Two-electron density-matrix bounds for singlet TiCH₃⁺, (4e, 7o)

The model geometry, chosen for the singlet, is C3v, with these bond lengths in Å: Ti–C 2.00; each C–H 1.11. Angle: H1–C–H2 109°. H is the Coulomb Hamiltonian of 4 electrons in the 7 natural orbitals of a ¹A″ CASSCF/def2-SVP solution, with 13 inner orbitals (10 a′, 3 a″) kept full. This finite model is defined by its integrals in double precision, and its lower bounds say nothing about the continuum.

Orbitals (Cs labels; main atomic weights; outer means beyond the valence shells):
1 (a′): σ(Ti–C); C 2p 60%, Ti 3d 18%
2 (a″), 3 (a′), 4 (a″), 5 (a′): Ti 3d
6 (a′): σ*(Ti–C); Ti 4s 31%, Ti 3d 28%, non-valence 16%
7 (a′): partly outer

The determinant Φ with occupations |2002000⟩ lies at −887.5500 hartree. E is H's lowest singlet eigenvalue, in millihartree (mEh) from there, and −E will be called the correlation energy. How closely does each positivity condition bound E, and what does it forbid?

Energy bounds are rounded outwards (lower ones down, upper ones up). The gaps and percentages that follow come from the printed numbers.

⟨H⟩ is linear in the one- and two-electron density matrices (the moments), so its minimum under conditions that every state obeys is a lower bound, here certified in interval arithmetic. The minimizing moments are called the optimum. With annihilators a, occupations n = a†a and their total N, ⟨B†B⟩ ≥ 0 for any linear combination B of monomials aa (D), a†a† (Q) or a†a (G). For aaa (T1) or a†aa (T2), the three-electron terms cancel in ⟨B†B + BB†⟩ ≥ 0. The moments are spin-invariant, and obey the sum rules ⟨X(N − 4)⟩ = ⟨XS_z⟩ = 0 for X = 1 or a†a. So the 4 electrons form 3 singlet and 3 triplet pairs, and the 10 holes 15 and 30. The 365 distinct moments fill blocks of these sizes.
operators | A′ | A″
D, Q, spin 0 | 18 | 10
D, Q, spin 1 | 11 | 10
G, spin 0 | 29 | 20
G, spin 1 | 29 | 20
T1, spin 1/2 | 60 | 52
T1, spin 3/2 | 15 | 20
T2, spin 1/2 | 185 | 158
T2, spin 3/2 | 75 | 72

Full CI (90 ¹A″ functions) gives a state Ψ with the leading weights |2110000⟩ 0.659, |2001100⟩ 0.320, |0110020⟩ 0.010, |0001120⟩ 0.0051, |0110002⟩ 0.00083, |1100011⟩ 0.00043 and occupations 1.962, 0.673, 0.673, 0.328, 0.328, 0.032, 0.004. By symmetry Φ has no weight in it, so the correlation energy here includes a change of configuration. Ψ proves E ≤ −63.9368 and is numerically exact, so a lower bound's gap to that is its own slack.

In the ladder, Pauli caps each spin orbital at one electron. An eigenvalue is the least value of a condition's mean square over B with coefficients of norm 1, and the last column has those below −10⁻⁵ of the next two conditions, at each optimum.
conditions | E ≥ | gap | gap over −E | seconds | eigenvalues
D | −587 | 523.0632 | 818% | 0.04 | Q −1.0, G −2.0
D+Pauli | −587 | 523.0632 | 818% | 0.03 | Q −1.0, G −2.0
DQ | −97.4 | 33.4632 | 52% | 0.05 | G −0.19, T1 −0.095
DG | −67.68 | 3.7432 | 5.9% | 0.07 | Q −0.022, T1 −0.024
DQG | −66.34 | 2.4032 | 3.8% | 0.08 | T1 −0.0031, T2 −0.011
DQG+T1 | −65.929 | 1.9922 | 3.1% | 0.2 | T2 −0.010
DQG+T2 | −64.0934 | 0.1566 | 0.24% | 1.1 | T1 −0.00024
DQG+T1+T2 | −64.0638 | 0.1270 | 0.20% | 1.2 | –

The D+Pauli optimum violates Q, for example on orbital 1 [σ(Ti–C)]. For B = a†₁↑a†₁↓, B†B = (1−n₁↑)(1−n₁↓) = 1 − n₁↑ − n₁↓ + n₁↑n₁↓ has the mean 0.017 in Ψ, but −0.813 in that optimum. In all, Q closes 94% of the D+Pauli gap. Imposing this inequality alone gives E ≥ −338, or 51% of the gain from Q.

The DQ optimum violates G, for example on orbitals 1 [σ(Ti–C)], 3 [Ti 3d] and 7 [partly outer]. Take B₁ = a†₁↑a₇↓ and B₂ = a†₁↑a₃↓.
rounded mean of | Ψ | DQ
B₁†B₁ = (1−n₁↑)n₇↓ = n₇↓ − n₁↑n₇↓ | 0.002 | 0.018
B₂†B₂ = (1−n₁↑)n₃↓ = n₃↓ − n₁↑n₃↓ | 0.006 | 0.008
B₁†B₂ = (1 − n₁↑)a†₇↓a₃↓ | 0.000 | −0.048
In the last column the cross term's size exceeds the Cauchy–Schwarz limit √(0.018×0.008) = 0.012. For B = B₁ + B₂, ⟨B†B⟩ = 0.018 + 0.008 − 2×0.048 = −0.070, against 0.008 in Ψ. In all, G closes 93% of the DQ gap. Imposing this 2×2 block alone gives E ≥ −96.1, or 4.2% of the gain from G. All of G on these 3 orbitals gives E ≥ −95.6, or 5.8% of that gain.

The DG optimum violates Q, for example on orbitals 1 [σ(Ti–C)] and 6 [σ*(Ti–C)]. Take B₁ = a†₆↑a†₆↓ and B₂ = a†₁↑a†₁↓.
rounded mean of | Ψ | DG
B₁†B₁ = (1−n₆↑)(1−n₆↓) = 1 − n₆↑ − n₆↓ + n₆↑n₆↓ | 0.983 | 0.981
B₂†B₂ = (1−n₁↑)(1−n₁↓) = 1 − n₁↑ − n₁↓ + n₁↑n₁↓ | 0.017 | 0.010
B₁†B₂ = a₆↓a₆↑a†₁↑a†₁↓ = a†₁↑a†₁↓a₆↓a₆↑ | −0.123 | −0.128
In the last column the cross term's size exceeds the Cauchy–Schwarz limit √(0.981×0.010) = 0.099. For B = B₁ + 6B₂, ⟨B†B⟩ = 0.981 + 36×0.010 − 12×0.128 = −0.195, against 0.119 in Ψ. In all, Q closes 36% of the DG gap. Imposing this 2×2 block alone gives E ≥ −67.43, or 19% of the gain from Q. All of Q on these 2 orbitals gives E ≥ −67.42, or 19% of that gain.

The DQG optimum violates T1, for example on orbitals 1 [σ(Ti–C)], 3, 5 [Ti 3d] and 6 [σ*(Ti–C)]. Take B₁ = a₆↓a₃↑a₁↑, B₂ = a₆↓a₅↑a₁↑ and B₃ = a₆↑a₅↓a₁↑ (braces are anticommutators).
rounded mean of | Ψ | DQG
{B₁†, B₁} = n₁↑n₃↑n₆↓ + (1−n₁↑)(1−n₃↑)(1−n₆↓) = 1 − n₁↑ − n₃↑ − n₆↓ + n₁↑n₃↑ + n₁↑n₆↓ + n₃↑n₆↓ | 0.00191 | 0.00230
{B₂†, B₂} = n₁↑n₅↑n₆↓ + (1−n₁↑)(1−n₅↑)(1−n₆↓) | 0.00235 | 0.00160
{B₃†, B₃} = n₁↑n₅↓n₆↑ + (1−n₁↑)(1−n₅↓)(1−n₆↑) | 0.00221 | 0.00124
{B₁†, B₂} = [n₁↑n₆↓ − (1−n₁↑)(1−n₆↓)]a†₃↑a₅↑ = −(1 − n₁↑ − n₆↓)a†₃↑a₅↑ | 0.00009 | −0.00076
{B₁†, B₃} = [n₁↑ + (1−n₁↑)]a†₃↑a†₆↓a₆↑a₅↓ = a†₃↑a†₆↓a₆↑a₅↓ | 0.00004 | 0.00101
{B₂†, B₃} = [n₁↑ + (1−n₁↑)]a†₅↑a†₆↓a₆↑a₅↓ = a†₅↑a†₆↓a₆↑a₅↓ | −0.00007 | 0.00155
For B = B₁ + B₂ − B₃, the last column gives ⟨B†B + BB†⟩ = 0.00230 + 0.00160 + 0.00124 − 2×0.00076 − 2×0.00101 − 2×0.00155 = −0.00150, against 0.00671 in Ψ. In all, T1 closes 17% of the DQG gap. Imposing this 3×3 block alone gains next to nothing. All of T1 on these 4 orbitals gives E ≥ −66.31, or 7.3% of the gain from T1.

The DQG optimum violates T2, for example on orbitals 1 [σ(Ti–C)], 2, 3 [Ti 3d] and 6 [σ*(Ti–C)]. Take B₁ = a†₂↓a₃↑a₁↓ and B₂ = a†₂↓a₆↑a₁↓.
rounded mean of | Ψ | DQG
{B₁†, B₁} = n₁↓(1−n₂↓)n₃↑ + (1−n₁↓)n₂↓(1−n₃↑) = n₂↓ − n₁↓n₂↓ + n₁↓n₃↑ − n₂↓n₃↑ | 0.001 | 0.003
{B₂†, B₂} = n₁↓(1−n₂↓)n₆↑ + (1−n₁↓)n₂↓(1−n₆↑) | 0.002 | 0.001
{B₁†, B₂} = [n₁↓(1−n₂↓) − (1−n₁↓)n₂↓]a†₃↑a₆↑ = (n₁↓ − n₂↓)a†₃↑a₆↑ | 0.000 | 0.006
In the last column the cross term's size exceeds the Cauchy–Schwarz limit √(0.003×0.001) = 0.002. For B = B₁ − B₂, ⟨B†B + BB†⟩ = 0.003 + 0.001 − 2×0.006 = −0.008, against 0.003 in Ψ. In all, T2 closes 93% of the DQG gap. Imposing this 2×2 block alone gives E ≥ −66.30, or 1.8% of the gain from T2. All of T2 on these 4 orbitals gives E ≥ −66.20, or 6.2% of that gain.

The DQG+T1 optimum violates T2, for example on orbitals 2, 3 [Ti 3d] and 6 [σ*(Ti–C)]. Take B₁ = a†₆↓a₆↑a₂↑ and B₂ = a†₃↓a₆↑a₂↑.
rounded mean of | Ψ | DQG+T1
{B₁†, B₁} = n₂↑n₆↑(1−n₆↓) + (1−n₂↑)(1−n₆↑)n₆↓ = n₆↓ + n₂↑n₆↑ − n₂↑n₆↓ − n₆↑n₆↓ | 0.0005 | 0.0004
{B₂†, B₂} = n₂↑(1−n₃↓)n₆↑ + (1−n₂↑)n₃↓(1−n₆↑) | 0.0009 | −0.0007
{B₁†, B₂} = −[n₂↑n₆↑ − (1−n₂↑)(1−n₆↑)]a†₃↓a₆↓ = (1 − n₂↑ − n₆↑)a†₃↓a₆↓ | 0.0000 | 0.0030
The last column's −0.0007 for B₂ is already impossible, and the cross term makes it worse. For B = B₁ − B₂, ⟨B†B + BB†⟩ = 0.0004 − 0.0007 − 2×0.0030 = −0.0063, against 0.0014 in Ψ. In all, T2 closes 94% of the DQG+T1 gap. Imposing this 2×2 block alone gives E ≥ −65.889, or 2.1% of the gain from T2. All of T2 on these 3 orbitals gives E ≥ −65.888, or 2.2% of that gain.

The optima's moments, here and above, are uncertified. In this selection, n with no arrow counts both spins, and S is an orbital's spin.
rounded mean of | Ψ | DQG+T1+T2 | DQG+T1 | DQG | DQ
n₁ | 1.962 | 1.962 | 1.955 | 1.955 | 1.811
n₂ | 0.673 | 0.672 | 0.666 | 0.668 | 0.678
n₃ | 0.673 | 0.672 | 0.664 | 0.662 | 0.723
n₄ | 0.328 | 0.329 | 0.341 | 0.346 | 0.369
n₅ | 0.328 | 0.328 | 0.332 | 0.326 | 0.317
n₆ | 0.032 | 0.033 | 0.035 | 0.037 | 0.060
n₇ | 0.004 | 0.004 | 0.005 | 0.005 | 0.042
a†₆↑a†₆↓a₁↓a₁↑ | −0.123 | −0.123 | −0.127 | −0.129 | −0.168
a†₇↑a†₇↓a₁↓a₁↑ | −0.035 | −0.035 | −0.038 | −0.037 | −0.057
a†₅↑a†₅↓a₁↓a₁↑ | −0.007 | −0.008 | −0.014 | −0.022 | −0.012
S₂·S₃ | −0.503 | −0.502 | −0.489 | −0.486 | −0.485
S₄·S₅ | −0.244 | −0.245 | −0.245 | −0.241 | −0.246

So −64.0638 ≤ E ≤ −63.9368.